Order of two Bloch levels at Y in an orthorhombic lattice with space group Pmmn

A particle in the infinite continuum has H = −∇² + V, with

V = −0.5 C₁ − 0.6 C₂ − 0.6 C₃
C₁ = cos z
C₂ = sin x sin y
C₃ = sin x sin z

The coordinates are the phases bᵢ·r of the cell's reciprocal basis, so ∇² = ∂x² + 0.75∂y² + 1.25∂z², with energies in units of ħ²b₁²/2m. Reciprocal vectors G = (h, j, l) have integer entries, and |G|² = h² + 0.75j² + 1.25l².

At Bloch vector k = (0, 1/2, 0), sector A is even under (x, y, z) → (−x + π, −y + π, z), and odd under (−x + π, y, z). Sector B is even under (−x + π, y, z) and (−x + π, −y + π, z). Bound their lowest levels, E_A and E_B, and Δ = E_B − E_A.

Bounds are rounded outwards (lower ones down, upper ones up). Percentages, and bounds on Δ for this V, come from the printed numbers.

Term by term V ≥ −(0.5×1 + 0.6×1 + 0.6×1) = −1.7, and subdividing the cell proves V ≥ v = −1.39.

Sector A has symmetrized waves of kinetic energy 1.1875, 2.4375, 2.4375, …, of which ten are needed.

function | kinetic energy t | mean square
f₁ = cos x cos(y/2) − cos x sin(y/2) | 1.1875 | 1/2
f₂ = cos x cos(y/2 + z) − cos x sin(y/2 − z) | 2.4375 | 1/2
f₃ = cos x sin(y/2 + z) − cos x cos(y/2 − z) | 2.4375 | 1/2
f₄ = sin 2x cos(y/2) − sin 2x sin(y/2) | 4.1875 | 1/2
f₅ = sin 2x sin(y/2 + z) − sin 2x cos(y/2 − z) | 5.4375 | 1/2
f₆ = sin 2x cos(y/2 + z) − sin 2x sin(y/2 − z) | 5.4375 | 1/2
f₇ = sin 2x cos(3y/2) + sin 2x sin(3y/2) | 5.6875 | 1/2
f₈ = cos x cos(y/2 + 2z) − cos x sin(y/2 − 2z) | 6.1875 | 1/2
f₉ = sin 2x sin(3y/2 + z) + sin 2x cos(3y/2 − z) | 6.9375 | 1/2
f₁₀ = sin 2x sin(y/2 + 2z) − sin 2x cos(y/2 − 2z) | 9.1875 | 1/2

C₁f₁ = (1/2) f₂ − (1/2) f₃
C₂f₁ = −(1/4) f₄ + (1/4) f₇
C₃f₁ = (1/4) f₅ + (1/4) f₆
Vf₁ = −0.25 f₂ + 0.25 f₃ + 0.15 f₄ − 0.15 f₅ − 0.15 f₆ − 0.15 f₇
C₁f₂ = (1/2) f₁ + (1/2) f₈
C₂f₂ = −(1/4) f₆ + (1/4) f₉
C₃f₂ = (1/4) f₄ + (1/4) f₁₀
Vf₂ = −0.25 f₁ − 0.15 f₄ + 0.15 f₆ − 0.25 f₈ − 0.15 f₉ − 0.15 f₁₀

So f₁ has energy θ = 1.1875, and squared couplings (after normalization) w₂ = 0.25² = 0.0625, w₃ = 0.25² = 0.0625, w₄ = 0.15² = 0.0225, w₅ = 0.15² = 0.0225, w₆ = 0.15² = 0.0225 and w₇ = 0.15² = 0.0225. Orthogonal to f₁ and f₂, H ≥ t + v ≥ 2.4375 − 1.39 = 1.0475. So E = 0.831 is a lower bound if the Schur complement of H − E on f₁ and f₂ is nonnegative. Each other function lowers that by at most the product of its couplings over t + v − E, which leaves 1/2 × [[a, b], [b, c]], with
a = 0.3565 − 0.0625/0.2165 − 0.0225/1.9665 − 0.045/3.2165 − 0.0225/3.4665 ≥ 0.0358
c = 1.6065 − 0.0225/1.9665 − 0.0225/3.2165 − 0.0625/3.9665 − 0.0225/4.7165 − 0.0225/6.9665 ≥ 1.5643
|b| = |−0.25 + 0.0225/1.9665 + 0.0225/3.2165| ≤ 0.2316
As a > 0 and ac ≥ b², E_A ≥ 0.831. From above, f₁ + u f₂ has energy (1.1875 − 0.5 u + 2.4375 u²)/(1 + u²), and u = 0.19 gives E_A ≤ 1.140.

Sector B starts at t = 0.1875, 1.1875, 1.4375, …, of which ten are needed.

function | t | mean square
g₁ = cos(y/2) + sin(y/2) | 0.1875 | 1
g₂ = sin x cos(y/2) + sin x sin(y/2) | 1.1875 | 1/2
g₃ = cos(y/2 + z) + sin(y/2 − z) | 1.4375 | 1
g₄ = sin(y/2 + z) + cos(y/2 − z) | 1.4375 | 1
g₅ = sin x sin(y/2 + z) + sin x cos(y/2 − z) | 2.4375 | 1/2
g₆ = sin x cos(y/2 + z) + sin x sin(y/2 − z) | 2.4375 | 1/2
g₇ = sin x cos(3y/2) − sin x sin(3y/2) | 2.6875 | 1/2
g₈ = sin x sin(3y/2 + z) − sin x cos(3y/2 − z) | 3.9375 | 1/2
g₉ = cos(y/2 + 2z) + sin(y/2 − 2z) | 5.1875 | 1
g₁₀ = sin x sin(y/2 + 2z) + sin x cos(y/2 − 2z) | 6.1875 | 1/2

C₁g₁ = (1/2) g₃ + (1/2) g₄
C₂g₁ = (1/2) g₂ − (1/2) g₇
C₃g₁ = (1/2) g₅ − (1/2) g₆
Vg₁ = −0.3 g₂ − 0.25 g₃ − 0.25 g₄ − 0.3 g₅ + 0.3 g₆ + 0.3 g₇
C₁g₃ = (1/2) g₁ + (1/2) g₉
C₂g₃ = (1/2) g₆ + (1/2) g₈
C₃g₃ = −(1/2) g₂ + (1/2) g₁₀
Vg₃ = −0.25 g₁ + 0.3 g₂ − 0.3 g₆ − 0.3 g₈ − 0.25 g₉ − 0.3 g₁₀

Here θ = 0.1875, and w₂ = 0.3²/2 = 0.045, w₃ = 0.25² = 0.0625, w₄ = 0.25² = 0.0625, w₅ = 0.3²/2 = 0.045, w₆ = 0.3²/2 = 0.045 and w₇ = 0.3²/2 = 0.045. Keeping g₁ and g₃, with E = −0.356 below 1.1875 − 1.39:
a = 0.5435 − 0.045/0.1535 − 0.0625/0.4035 − 0.09/1.4035 − 0.045/1.6535 ≥ 0.0041
c = 1.7935 − 0.045/0.1535 − 0.045/1.4035 − 0.045/2.9035 − 0.0625/4.1535 − 0.045/5.1535 ≥ 1.4289
|b| = |−0.25 + 0.045/0.1535 + 0.045/1.4035| ≤ 0.0753
As a > 0 and ac ≥ b², E_B ≥ −0.356. From above, g₁ + u g₃ has energy (0.1875 − 0.5 u + 1.4375 u²)/(1 + u²), and u = 0.19 gives E_B ≤ 0.140.

So far −1.496 ≤ Δ ≤ −0.691, which already puts B lower. Now let P project on a sector's n functions of least kinetic energy, listed above or not. Ritz's upper bound ignores the rest. Schur's lower bound keeps the couplings to them, but lowers V to −1.39 among them. Aronszajn's lowers W = V + 1.39 ≥ 0 to WP(PWP)⁻¹PW, and also bounds the second level, which Temple's inequality needs.

sector | n | Ritz (upper) | Schur | Aronszajn | Temple | (upper − best lower)/splitting | time
A | 1 | 1.19 | 0.74 | 0.80 | no bound | 36% | 3 ms
A | 3 | 1.095 | 1.059 | 1.060 | 0.638 | 3.2% | 3 ms
A | 7 | 1.088 | 1.063 | 1.064 | 1.029 | 2.2% | 4 ms
A | 17 | 1.07142 | 1.07088 | 1.07089 | 1.06859 | 0.049% | 4 ms
A | 39 | 1.0709756 | 1.0709667 | 1.0709668 | 1.0708950 | 0.00081% | 7 ms
B | 1 | 0.19 | −0.41 | −0.33 | no bound | 48% | 4 ms
B | 4 | 0.06 | −0.08 | −0.06 | −0.63 | 11% | 4 ms
B | 10 | −0.0038 | −0.0116 | −0.0110 | −0.0336 | 0.67% | 5 ms
B | 22 | −0.0079 | −0.0098 | −0.0097 | −0.0182 | 0.17% | 5 ms
B | 51 | −0.0093686 | −0.0093732 | −0.0093731 | −0.0094268 | 0.00042% | 8 ms

Hence −1.0803487 ≤ Δ ≤ −1.0803354, and B is lower. Among all the levels at this k (uncertified), E_A is shared by bands 5 and 6 and E_B is shared by bands 1 and 2.

First-order perturbation theory gives Δ = −1. Second order gives 1.1875 − 0.125/1.25 − 0.0225/3 − 0.045/4.25 − 0.0225/4.5 ≈ 1.0644 for A, which is provably too low, by about 0.61% of |Δ|. For B it gives 0.1875 − 0.045/1 − 0.125/1.25 − 0.09/2.25 − 0.045/2.5 ≈ −0.0155, which is provably too low, by about 0.57% of |Δ|.

By Hellmann–Feynman, ⟨C⟩ is a level's slope in that term's amplitude. Every term has mean 0 in f₁ and g₁. The means in the converged states are uncertified, and the last column is proved.

term | mean in state A | in state B | Δ without the term
C₁ | 0.35 | 0.34 | [−1.09, −1.08]
C₂ | 0.04 | 0.22 | [−1.03, −1.02]
C₃ | 0.03 | 0.14 | [−1.05, −1.04]